Ground state of a quantum graph with one independent loop and seven Dirichlet ends

The wires are AB, GH, DO, GO of length 2; DF, FG, HJ, EO, FO of length 3; AC, AI, CD, CE, HI, AO, EO, IO of length 6. On each, the Hamiltonian is −d²/dx². At an end marked O, ψ = 0. At the vertices A to J, ψ is continuous and its outgoing slopes add up to zero. Bound the lowest level λ₁.

Bounds are rounded outwards (lower ones down, upper ones up), and the tabulated energies are rounded up. Gaps come from the printed bounds.

The total length is 71, and cutting AB or HJ would isolate a part from O, so rearrangement onto an interval with one free end gives λ₁ ≥ π²/20164 ≥ 0.000489.

The torsion function w solves −w″ = 1. Its vertex values, named after the vertices, obey Σ(own − neighbour's)/ℓ = Σℓ/2, summed over a vertex's wires, of lengths ℓ:

6A − 3B − C − I = 60
−A + B = 2
−A + 3C − D − E = 54
−C + 6D − 2F = 33
−C + 4E = 45
−2D + 6F − 2G = 27
−2F + 8G − 3H = 21
−3G + 6H − I − 2J = 33
−A − H + 3I = 54
−2H + 2J = 9

So (A, B, C, D, E, F, G, H, I, J) = (17265, 17885, 15918, 6282, 7467, 5772, 6849, 12246, 15417, 13641)/310.

wire | ℓ | w, with x from the first end | maximum | ∫w | ∫w²
AB | 2 | 3453/62 + 2x − x²/2 | 57.69 at B | 114.1 | 6504.8
AC | 6 | 3453/62 + 1411x/620 − x²/2 | 58.28 at x = 1411/620 | 339.1 | 19188.0
AI | 6 | 3453/62 + 311x/155 − x²/2 | 57.71 at x = 311/155 | 334.3 | 18652.1
CD | 6 | 7959/155 − 338x/155 − x²/2 | 51.35 at C | 7218/31 | 9529.5
CE | 6 | 7959/155 − 957x/620 − x²/2 | 51.35 at C | 244.3 | 10330.0
DF | 3 | 3141/155 + 59x/62 − x²/2 | 20.72 at x = 59/62 | 60.6 | 1224.2
FG | 3 | 2886/155 + 412x/155 − x²/2 | 22.15 at x = 412/155 | 63.3 | 1339.8
GH | 2 | 6849/310 + 6017x/620 − x²/2 | 39.50 at H | 62.3 | 1988.9
HI | 6 | 6123/155 + 2917x/620 − x²/2 | 50.57 at x = 2917/620 | 285.7 | 13667.8
HJ | 3 | 6123/155 + 3x − x²/2 | 44.00 at J | 127.5 | 5425.0
AO | 6 | 3453/62 − 779x/124 − x²/2 | 55.69 at A | 185.1 | 7270.8
DO | 2 | 3141/155 − 2831x/310 − x²/2 | 20.26 at D | 20.9 | 287.5
EO | 3 | 7467/310 − 1012x/155 − x²/2 | 24.09 at E | 38.4 | 636.4
EO | 6 | 7467/310 − 629x/620 − x²/2 | 24.09 at E | 90.3 | 1658.7
FO | 3 | 2886/155 − 1459x/310 − x²/2 | 18.62 at F | 30.2 | 390.6
GO | 2 | 6849/310 − 6229x/620 − x²/2 | 22.09 at G | 22.8 | 340.4
IO | 6 | 15417/310 − 3279x/620 − x²/2 | 49.73 at I | 167.2 | 5906.6

For a positive function, the least value of −w″/w is a lower bound (Barta), so λ₁ ≥ 1/max w ≥ 0.01715. As a trial state, w gives λ₁ ≤ ∫w/∫w² ≈ 2419/104341, at most 0.02319.

Grounding one more vertex (ψ = 0 there) gives a lowest level of at most λ₂. The new torsion function peaks at 35.88 for A, 40.46 for B, 43.91 for C, 54.63 for D, 54.73 for E, 55.94 for F, 55.45 for G, 53.38 for H, 45.17 for I and 55.75 for J. With A grounded it has B = 2, C = 21191/720, D = 45181/2880, E = 53591/2880, F = 45641/2880, G = 26431/1440, H = 5021/160, I = 13661/480, J = 5741/160 and peaks at J, so Barta gives λ₂ ≥ 0.0278.

The energy of w is 2419/104341 ≈ 0.02318, and its variance is 71/104341 − 0.02318² ≈ 0.0001431. Temple's bound is 0.02318 − 0.0001431/(0.0278 − 0.02318), which leaves nothing. Each further step solves −v″ = w and replaces w by v. The table gives its energy and variance, and Temple's bound both with λ₂ ≥ 0.0278 and with λ₂ ≥ 0.0423, which an exact count of levels proves.

step | upper | variance | lower, with 0.0278 | with 0.0423 | smaller gap/upper | time so far
1 | 0.023182 | 0.0001431 | no bound | 0.01569 | 32% | <1 ms
2 | 0.022293 | 3.59×10⁻⁶ | 0.02164 | 0.02211 | 0.82% | 3 ms
3 | 0.0222336 | 3.2×10⁻⁷ | 0.022176 | 0.022217 | 0.075% | 5 ms
4 | 0.0222272 | 3.63×10⁻⁸ | 0.0222206 | 0.0222253 | 0.0085% | 7 ms